Sums of squares for the XZ chain with off-diagonal exchange in a field

Each site n ∈ ℤ has a spin ½, with Pauli matrices Xₙ, Yₙ, Zₙ, and

H = Σₙ [−XₙXₙ₊₁ + XₙZₙ₊₁ + ZₙXₙ₊₁ + 0.25 ZₙZₙ₊₁ − 0.25 Zₙ].

Bound the ground-state energy per site, e, by writing H as a constant plus squares.

Bounds are rounded outwards (lower ones down, upper ones up), but values after ≈ are rounded to the nearest. Gaps come from the printed numbers.

Term by term, e ≥ −3.5. Anticommuting terms do better, with a term shared among its translates where that helps: (−X₁X₂ + X₁Z₂ − 0.25Z₁)² = 2.0625 and (0.5Z₁X₂ + 0.5Z₂X₃ + 0.25Z₂Z₃)² = 0.5625, so e ≥ −√2.0625 − 0.75 ≥ −2.187.

A square A†A has a nonnegative mean, and a Pauli string's lies in [−1, 1]. Write ≃ for equality once summed over translates.
A = 4 − 7iY₂ + 5X₁Z₂ − 5Z₁Z₂ + 4X₂Z₃ has A†A = 131 − 70X₁X₂ + 40X₁Z₂ + 70Z₁X₂ − 40Z₁Z₂ + 32X₂Z₃ + 56Z₂Z₃ ≃ 131 − 70X₁X₂ + 72X₁Z₂ + 70Z₁X₂ + 16Z₁Z₂.
The summand of H is then ≃ (1/72) A†A − 131/72 − (1/4) Z₁ − (1/36) X₁X₂ + (1/36) Z₁X₂ + (1/36) Z₁Z₂, so e ≥ −131/72 − 1/4 − 1/36 − 1/36 − 1/36 = −155/72 ≈ −2.1528.

A better choice:
B = 12 + 7X₁Z₂ + Z₁Z₂ − 7X₂X₃ + 7X₂Z₃ has B†B = 292 + 168X₁Z₂ + 24Z₁Z₂ − 168X₂X₃ + 168X₂Z₃ ≃ 292 − 168X₁X₂ + 336X₁Z₂ + 24Z₁Z₂.
C = 10 − 5X₁X₂ + 6Z₁X₂ + 6Z₂X₃ + Z₂Z₃ has C†C = 198 − 100X₁X₂ + 120Z₁X₂ + 120Z₂X₃ + 20Z₂Z₃ ≃ 198 − 100X₁X₂ + 240Z₁X₂ + 20Z₁Z₂.
D = 7 − 5Z₂ − 4X₁X₂ + 4Z₁X₂ + 3Z₂Z₃ has D†D = 115 − 70Z₂ − 30Z₃ − 56X₁X₂ + 56Z₁X₂ + 42Z₂Z₃ ≃ 115 − 100Z₁ − 56X₁X₂ + 56Z₁X₂ + 42Z₁Z₂.
The summand of H is then ≃ 0.00298 B†B + 0.00358 C†C + 0.0025 D†D − 1.8665 − 0.00136 X₁X₂ − 0.00128 X₁Z₂ + 0.0008 Z₁X₂ + 0.00188 Z₁Z₂, so e ≥ −1.8665 − 0.00136 − 0.00128 − 0.0008 − 0.00188 = −1.87182.

Matrix-product states of bond dimension χ give e ≤ −1.7758 (χ = 2) and −1.7770 (χ = 4 to 32). From its unrounded means, the best has ⟨B†B⟩ = 12.6, ⟨C†C⟩ = 11.14 and ⟨D†D⟩ = 5.0. With their weights these contribute 0.0375 + 0.0399 + 0.0125 = 0.0899 to its excess of about 0.0948 over −1.87182, and the leftover strings the rest. The best product state found has −1.6804, which puts the correlation energy at about 0.0966. Gaps to −1.7770 below are fractions of that.

A semidefinite program finds the best squares built from all strings, of limited length, in a window of sites, with leftover terms of H bounded by their size:

most factors | most sites spanned | window | strings | e ≥ | gap | time
1 | 1 | 4 | 13 | −2.368 | 612% | 0.02 s
1 | 1 | 12 | 37 | −2.368 | 612% | 0.03 s
2 | 2 | 4 | 40 | −1.806 | 30% | 0.04 s
2 | 2 | 10 | 112 | −1.7804 | 3.5% | 0.5 s
2 | 3 | 6 | 100 | −1.7798 | 2.9% | 0.3 s
3 | 3 | 4 | 112 | −1.806 | 30% | 0.2 s
3 | 3 | 6 | 208 | −1.7787 | 1.8% | 3 s
2 | 3 | 10 | 184 | −1.7781 | 1.1% | 3 s

So −1.7781 ≤ e ≤ −1.7770. The lower bound comes from the row (2, 3, 10), by a separate certificate that is not printed. The row (2, 3, 6) falls from −1.7798 to −1.7812 when the squares may not use Xₙ anywhere, −1.7807 without Yₙ, −1.7807 without Zₙ, −1.7803 without XₙXₙ₊₁, −1.7802 without the identity, −1.7801 without XₙZₙ₊₁, −1.7801 without ZₙXₙ₊₁ and −1.7801 without ZₙZₙ₊₁. Other strings, which it uses no more than these, were not tested.

uncertified mean | best row's optimum | trial state
XₙXₙ₊₁ | 0.624 | 0.625
XₙZₙ₊₁ | −0.525 | −0.524
ZₙXₙ₊₁ | −0.525 | −0.524
ZₙZₙ₊₁ | 0.067 | 0.071
Zₙ | 0.480 | 0.486